Sharing out the kinetic energy in H₆⁵⁺ as a piece of the face-centred cubic lattice

Nuclei 1–6, each of charge 1, are fixed at (0,0,1), (0,1,0), (1,1,1), (1,2,0), (2,0,1) and (2,2,1), in units of 2.5/√2. An electron in ℝ³, at distances r₁, …, r₆ from them, has H = −½Δ − 1/r₁ − … − 1/r₆ in atomic units. How well do fragments of fewer than 6 nuclei bound its ground energy E from below?

Bounds are rounded outwards (lower ones down, upper ones up). Gaps, and the percentages of them closed, come from the printed bounds.

The point group Cs makes the sites within {1,6} and {2,4} equivalent. The distances are
site | to 1 | to 2 | to 3 | to 4 | to 5 | to 6
1 | 0 | 2.5 | 2.5 | 4.33 | 3.54 | 5
2 | 2.5 | 0 | 2.5 | 2.5 | 4.33 | 4.33
3 | 2.5 | 2.5 | 0 | 2.5 | 2.5 | 2.5
5 | 3.54 | 4.33 | 2.5 | 4.33 | 0 | 3.54

If H is an average of Hamiltonians with charges on fewer sites, E is at least the average of their ground energies, since H's ground state is a trial state for each of these fragments. If each fragment's weight is shared among its images under Cs, it's enough to match the total charges 2 on {1,6}, 2 on {2,4}, 1 on {3} and 1 on {5}. Single atoms do best with charge 6 each and the weights 1/3, 1/3, 1/6 and 1/6, which gives E ≥ −18. For more sites, a search with linear programs picks weights, and charges in steps of 0.5. Beyond pairs it skips some sets of sites, favouring the most spread out. Pairs are certified in spheroidal coordinates, larger fragments by Birman–Schwinger.

With nearest-neighbour pairs:
−½Δ − 3/r₁ − 3/r₂ (sites 2.5 apart) ≥ −5.735, weight 2/3
−½Δ − 3/r₃ − 3/r₅ (sites 2.5 apart) ≥ −5.735, weight 1/3
The charges add up: (2/3)(3) = 2 on {1,6}; (2/3)(3) = 2 on {2,4}; (1/3)(3) = 1 on {3}; (1/3)(3) = 1 on {5}. So E ≥ −(2/3)(5.735) − (1/3)(5.735) ≥ −5.735.

With all pairs:
−½Δ − 3/r₁ − 3/r₆ (sites 5 apart) ≥ −5.101, weight 1/3
−½Δ − 3/r₂ − 3/r₃ (sites 2.5 apart) ≥ −5.735, weight 1/3
−½Δ − 3/r₂ − 3/r₅ (sites 4.33 apart) ≥ −5.194, weight 1/3
The charges add up: (1/3)(6) = 2 on {1,6}; (1/3)(3) + (1/3)(3) = 2 on {2,4}; (1/3)(3) = 1 on {3}; (1/3)(3) = 1 on {5}. So E ≥ −(1/3)(5.101) − (1/3)(5.735) − (1/3)(5.194) ≥ −5.344.

With triples:
−½Δ − 2/r₁ − 2/r₃ − 2/r₄ (sites 2.5, 4.33, 2.5 apart) ≥ −3.650, weight 1/2
−½Δ − 2/r₁ − 2/r₄ − 2/r₅ (sites 4.33, 3.54, 4.33 apart) ≥ −3.076, weight 1/2
The charges add up: (1/2)(2) + (1/2)(2) = 2 on {1,6}; (1/2)(2) + (1/2)(2) = 2 on {2,4}; (1/2)(2) = 1 on {3}; (1/2)(2) = 1 on {5}. So E ≥ −(1/2)(3.650) − (1/2)(3.076) ≥ −3.363.

With quadruples:
−½Δ − 1.5/r₁ − 1.5/r₂ − 1.5/r₃ − 1.5/r₆ (sites 2.5, 2.5, 5, 2.5, 4.33, 2.5 apart) ≥ −3.033, weight 1/3
−½Δ − 1.5/r₁ − 1.5/r₂ − 1.5/r₅ − 1.5/r₆ (sites 2.5, 3.54, 5, 4.33, 4.33, 3.54 apart) ≥ −2.607, weight 1/3
−½Δ − 1.5/r₂ − 1.5/r₃ − 1.5/r₄ − 1.5/r₅ (sites 2.5, 2.5, 4.33, 2.5, 2.5, 4.33 apart) ≥ −3.052, weight 1/3
The charges add up: (1/3)(3) + (1/3)(3) = 2 on {1,6}; (1/3)(1.5) + (1/3)(1.5) + (1/3)(3) = 2 on {2,4}; (1/3)(1.5) + (1/3)(1.5) = 1 on {3}; (1/3)(1.5) + (1/3)(1.5) = 1 on {5}. So E ≥ −(1/3)(3.033) − (1/3)(2.607) − (1/3)(3.052) ≥ −2.898.

All 6 nuclei together, with 10 Sturmian shells each, give −2.569 ≤ E ≤ −2.557 in 2.1 s. Gaps are measured from −2.557.
fragments | site sets tried | lower | gap/(−E) | previous gap closed | added time
atoms | 4 | −18 | 604% | – | –
nearest-neighbour pairs | 5 | −5.735 | 124% | 79% | 80 ms
all pairs | 9 | −5.344 | 109% | 12% | 0.2 s
triples | 9 | −3.363 | 32% | 71% | 8.6 s
quadruples | 7 | −2.898 | 13% | 58% | 19 s

By weight, the chosen pairs are 3.94 apart, against 3.29 over all 15 pairs. Searching again without one pair and its equivalents takes −5.344 to −5.375 for {1,6}, −5.375 for {2,3} and −5.375 for {2,5}. The pair bound lets each fragment choose its own state, with these uncertified moments:
state | ⟨−½Δ⟩ | ⟨1/r⟩ at 1,6 | ⟨1/r⟩ at 2,4 | ⟨1/r⟩ at 3 | ⟨1/r⟩ at 5
{1,6}, charges 3, 3 | 4.50 | 1.60 | – | – | –
{2,3}, charges 3, 3 | 4.33 | – | 1.68 | 1.68 | –
{2,5}, charges 3, 3 | 4.50 | – | 1.61 | – | 1.61
all 6 | 0.55 | 0.408 | 0.505 | 0.922 | 0.368
On average they pay 4.44 of kinetic energy for 9.78 of attraction, where the real state pays 0.55 for 3.1.

The nuclei repel by at least 4.889, so the −5.344 from all pairs, unlike the atoms' bound, puts this geometry above −0.5, the energy of hydrogen and 5 distant bare nuclei.